Ground-state bootstrap of a Kerr oscillator with two-photon driving

A bosonic mode a has, with no cut-off on the number of quanta,
  H = a†²a² − 0.25(a†² + a²) + 0.25(a†²a + a†a²).
Bound its lowest eigenvalue E₀ on both sides.

Bounds, including derived ones, are rounded outwards (lower ones down, upper ones up). Widths and growth factors come from the printed numbers, and keep two significant digits.

Means are taken in a ground state, averaged over complex conjugation, so they are real. The equation of motion is
  [a, H] = 2a†a² + 0.5a†a + 0.25a² − 0.5a†
For y(m, n) = ⟨a†ᵐaⁿ⟩, stationarity is the recursion
  2(m − n) y(m + 1, n + 1) + 0.25(m − 2n) y(m + 1, n) + 0.25(2m − n) y(m, n + 1) + 0.5n y(m + 1, n − 1) + (m − n)(m + n − 1) y(m, n) − 0.5m y(m − 1, n + 1) − 0.25n(n − 1) y(m, n − 1) + 0.25m(m − 1) y(m − 1, n) + 0.25n(n − 1) y(m, n − 2) − 0.25m(m − 1) y(m − 2, n) = 0
Some of its first cases, as ⟨[O, H]⟩ = 0, are
  O = a: 2⟨a†a²⟩ + 0.25⟨a²⟩ + 0.5⟨a†a⟩ − 0.5⟨a⟩ = 0
  O = a²: 4⟨a†a³⟩ + 0.5⟨a³⟩ + ⟨a†a²⟩ + 2⟨a²⟩ − ⟨a†a⟩ + 0.5⟨a⟩ − 0.5 = 0
  O = a†a²: 2⟨a†²a³⟩ + 0.75⟨a†²a²⟩ + 0.5⟨a³⟩ + ⟨a†a²⟩ + 0.5⟨a†a⟩ − 0.5⟨a⟩ = 0
  O = a³: 6⟨a†a⁴⟩ + 0.75⟨a⁴⟩ + 1.5⟨a†a³⟩ + 6⟨a³⟩ − 1.5⟨a†a²⟩ + 1.5⟨a²⟩ − 1.5⟨a⟩ = 0
No operator lowers the ground energy, so ⟨O†[H, O]⟩ ≥ 0:
  O = a: −2⟨a†²a²⟩ − 0.75⟨a†a²⟩ + 0.5⟨a²⟩ ≥ 0
  O = a†: 2⟨a†²a²⟩ + 0.75⟨a†a²⟩ − 0.5⟨a²⟩ + 4⟨a†a⟩ + ⟨a⟩ ≥ 0
  O = a†a: −0.25⟨a†a²⟩ + ⟨a²⟩ ≥ 0
  O = a²: −4⟨a†³a³⟩ − 1.5⟨a†²a³⟩ + ⟨a†a³⟩ − 2⟨a†²a²⟩ − 0.5⟨a†a²⟩ + 0.5⟨a²⟩ ≥ 0
  O = a†²: 4⟨a†³a³⟩ + 1.5⟨a†²a³⟩ − ⟨a†a³⟩ + 26⟨a†²a²⟩ + 7.5⟨a†a²⟩ − 2.5⟨a²⟩ + 32⟨a†a⟩ + 6⟨a⟩ + 4 ≥ 0

For a short certificate, H equals −0.216 + v†Gv, where the positive pivots of G's Gaussian elimination show that it is a sum of squares:
  v = (a², a†a, a, a†, 1), G = [0.8888, 0, 0.2773, 0, −0.2265; 0, 0.1112, −0.06662, 0.03932, −0.126; 0.2773, −0.06662, 0.1268, −0.0235, 0.00512; 0, 0.03932, −0.0235, 0.014, −0.04444; −0.2265, −0.126, 0.00512, −0.04444, 0.202], pivots ≈ 0.89, 0.11, 3.7×10⁻⁴, 8.8×10⁻⁵, 0.0012
So E₀ ≥ −0.216.

By themselves, squares O†O with O above degree 2 add nothing, since their leading terms can't cancel. They count in the rows that impose both ⟨O†O⟩ ≥ 0 and ⟨O†[H, O]⟩ ≥ 0. The table has the least and greatest ⟨H⟩ that the constraints allow, for all O up to a degree, from exactly checked semidefinite duals. The width between them is relative to 0.0349, the best upper bound's gain over the best coherent state, whose energy is about −0.1771.

constraints | free moments | lower | upper | width | seconds
squares only | 8 | −0.212065 | none | — | 0.01
both, degree 2 | 7 | −0.212065 | −0.0363 | 5.0 | 0.03
both, degree 3 | 10 | −0.21197262 | −0.0927 | 3.4 | 0.05
both, degree 4 | 13 | −0.2119717720 | −0.2119717719 | 2.9×10⁻⁹ | 0.08

A trial state with 70 oscillator states gives E₀ ≤ −0.2119717719. With constraints left out at degree 3, each bound's distance from the opposite end of the best interval, [−0.2119717720, −0.2119717719], grows by the factor in brackets:

restriction | lower | upper
O above degree 2 only annihilates | −0.212055 (×98) | −0.0767 (×1.1)
O above degree 2 has at most one creation operator | −0.211983 (×13) | −0.0775 (×1.1)
⟨O†[H, O]⟩ ≥ 0 only to degree 2, stationarity kept | −0.2119754 (×4.3) | −0.0775 (×1.1)
⟨O†O⟩ only to degree 2 | −0.212059 (×100) | −0.0849 (×1.1)

With ⟨H⟩ at most the trial state's energy, the constraints bound other means, beside uncertified values.

mean of | certified at degree 3 | an optimum with squares only
a†a | [0.90697, 0.90703] | 0.91
a†²a² | [0.27394, 0.27395] | 0.27
a† + a | [−1.55401, −1.55395] | −1.56
a†² + a² | [0.97925, 0.97929] | 0.98

The best coherent state, rounded to a = −0.7, gives E₀ ≤ −0.1764. On the Fock states |0⟩, |1⟩, |2⟩, |3⟩, |4⟩,
  H = [0, 0, −0.25√2, 0, 0; 0, 0, 0.25√2, −0.25√6, 0; −0.25√2, 0.25√2, 2, 0.5√3, −0.5√3; 0, −0.25√6, 0.5√3, 6, 1.5; 0, 0, −0.5√3, 1.5, 12],
and the vector (−0.55, 1, −0.32, 0.15, −0.04) gives E₀ ≤ −0.2090. The ratio ⟨a†²a²⟩/⟨a†a⟩² is in [0.3329, 0.3331], so the number distribution is narrower than Poisson's.